Magnetization steps of spins 1 on an elongated hexagonal bipyramid

All 14 sites have spin s = 1. H = Σ J Sᵢ·Sⱼ over 30 bonds:
J = 4 on the path 1–2–…–6, the path 7–8–…–12, 1–6, 1–7, 2–8, 3–9, 4–10, 5–11, 6–12, 7–12
J = 1 on 1–13, 2–13, 3–13, 4–13, 5–13, 6–13, 7–14, 8–14, 9–14, 10–14, 11–14, 12–14
Bound the lowest energy E(S) of each total spin. With M the total Sᶻ, which M are provably the ground state's in H − hM?

Bounds on E(S) are rounded outwards (lower ones down, upper ones up). Gaps, steps and percentages come from the printed numbers.

The polarized state has E(14) = 18×4 + 12×1 = 84. A magnon Σ uᵢS⁻ᵢ lowers this by ε if εuᵢ = Σⱼ J sⱼ(uᵢ − uⱼ). Here Σⱼ J sⱼ is 13 on {1…12} and 6 on {13,14}, which leads to ε(ε − 5)²(ε − 7)(ε − 13)⁴(ε − 17)(ε − 21)²(ε − 25)(ε² − 15ε + 48) = 0. The largest ε is 25. With each spin split into 2s spins 1/2, magnons are bosons whose hard cores and SᶻSᶻ repulsion (J > 0) only raise the energy, so E(14 − k) ≥ 84 − 25k, and ε is the saturation field. A mode with this ε has u = 1 on {1,3,5,8,10,12} and −1 on {2,4,6,7,9,11}, and 0 elsewhere.

For S = 2, split H − 1.5M into solvable pieces and their symmetry images, whose minima add up to a lower bound. S(A) sums the spins on the sites A, and a ⊗ b → c gives the sizes of two spins and of their sum. M′ is a piece's own M:
  1.5 S₁·S(2,6,7) is least at 1 ⊗ 3 → 2: 1.5×(−4) = −6 [12 images]
  0.25 S(1,2,13)² − 0.25M′ is least at spin 0: 0.25×0 − 0.25×0 = 0 [12 images]
  0.5 S(1,8)·S(2,7) − 0.5M′ is least at 2 ⊗ 2 → 0: 0.5×(−6) − 0.5×0 = −3 [6 images]
Bonds in several pieces get their full J: 2×1.5 + 2×0.5 = 4 on 1–2, 1–7; 2×0.5 = 1 on 1–13 (and bonds equivalent by symmetry). The pieces' fields total 2×0.5 + 2×0.25 = 1.5 on 1…12; 6×0.25 = 1.5 on 13, 14. Subtract the squares' s(s+1) terms, 18. The sum is −12×6 − 6×3 − 18 = −108, so at M = S, E(S) ≥ −108 + 1.5S.

A moment bound minimizes ⟨H⟩ requiring only ⟨O†O⟩ ≥ 0 for spin polynomials O of a given degree (at degree 3, scalars and vectors on connected sites), and that S² acts as S(S+1) in the moments used. From degree 2 it also uses two facts about a sector's lowest state: ⟨[H, Sᵢ·Sⱼ×Sₖ]⟩ = 0, and ⟨[O, [H, O]]⟩ ≥ 0 for O = Σ c Sᵢ·Sⱼ. At S = 2 the sizes are 10 (<0.1 s), 248 (0.2 s) and 1841 (5 s) moments. Certified bounds on E(S), with the pieces retuned for each S:
S | multiplets | magnons ≥ | pieces ≥ | degree 1 ≥ | degree 2 ≥ | degree 3 ≥ | trial ≤
13 | 13 | 59.00 | 59.00 | −15.24 | 58.05 | 58.99 | 59.00
12 | 91 | 34.00 | 34.00 | −37.00 | 34.13 | 35.35 | 35.48
11 | 441 | 9.00 | 9.00 | −56.75 | 12.21 | 13.55 | 13.79
10 | 1638 | −16.00 | −12.00 | −74.50 | −7.68 | −6.33 | −6.01
9 | 4914 | −41.00 | −33.00 | −90.25 | −25.54 | −24.25 | −23.88
8 | 12,285 | −66.00 | −54.00 | −104.01 | −41.35 | −40.19 | −39.77
7 | 26,091 | −91.00 | −67.00 | −115.75 | −55.09 | −54.09 | −53.65
6 | 47,619 | −116.00 | −80.00 | −125.50 | −66.75 | −65.92 | −65.48
5 | 75,075 | −141.00 | −93.00 | −133.24 | −76.31 | −75.63 | −75.21
4 | 102,102 | −166.00 | −99.00 | −138.98 | −83.75 | −83.19 | −82.81
3 | 118,482 | −191.00 | −102.00 | −142.70 | −89.04 | −88.56 | −88.24
2 | 113,841 | −216.00 | −105.00 | −144.40 | −92.18 | −91.70 | −91.50
1 | 83,097 | −241.00 | −106.50 | −144.65 | −92.56 | −91.98 | −91.72
0 | 30,537 | −266.00 | −108.00 | −144.76 | −92.69 | −92.07 | −91.84

Relative to the spectrum's width, about 84 + 91.84 = 175.84, the worst gaps to the trial energies are 99.0% for magnons (at S = 0), 10% for pieces (at S = 5), 42% for degree 1 (at S = 13), 0.95% for degree 2 (at S = 10) and 0.25% for degree 3 (at S = 6).

M = S is lowest wherever its trial energy − hS is below the lower bound − hS′ of every other spin S′. That proves these steps below saturation:
  M = 2 between h = −91.5 + 91.98 = 0.48 and −88.56 + 91.5 = 2.94
  M = 3 between h = −88.24 + 91.7 = 3.46 and −83.19 + 88.24 = 5.05
  M = 4 between h = −82.81 + 88.56 = 5.75 and −75.63 + 82.81 = 7.18
  M = 5 between h = −75.21 + 83.19 = 7.98 and −65.92 + 75.21 = 9.29
  M = 6 between h = −65.48 + 75.63 = 10.15 and −54.09 + 65.48 = 11.39
  M = 7 between h = −53.65 + 65.92 = 12.27 and −40.19 + 53.65 = 13.46
  M = 8 between h = −39.77 + 54.09 = 14.32 and −24.25 + 39.77 = 15.52
  M = 9 between h = −23.88 + 40.19 = 16.31 and −6.33 + 23.88 = 17.55
  M = 10 between h = −6.01 + 24.25 = 18.24 and 13.55 + 6.01 = 19.56
  M = 11 between h = 13.79 + 6.33 = 20.12 and 35.35 − 13.79 = 21.56
  M = 12 between h = 35.48 − 13.55 = 21.93 and 59 − 35.48 = 23.52
  M = 13 between h = 59 − 35.35 = 23.65 and 84 − 59 = 25
The widest of these, at 1/7 of the full M, spans 9.8% of the saturation field. The table leaves M = 0 and 1 undecided.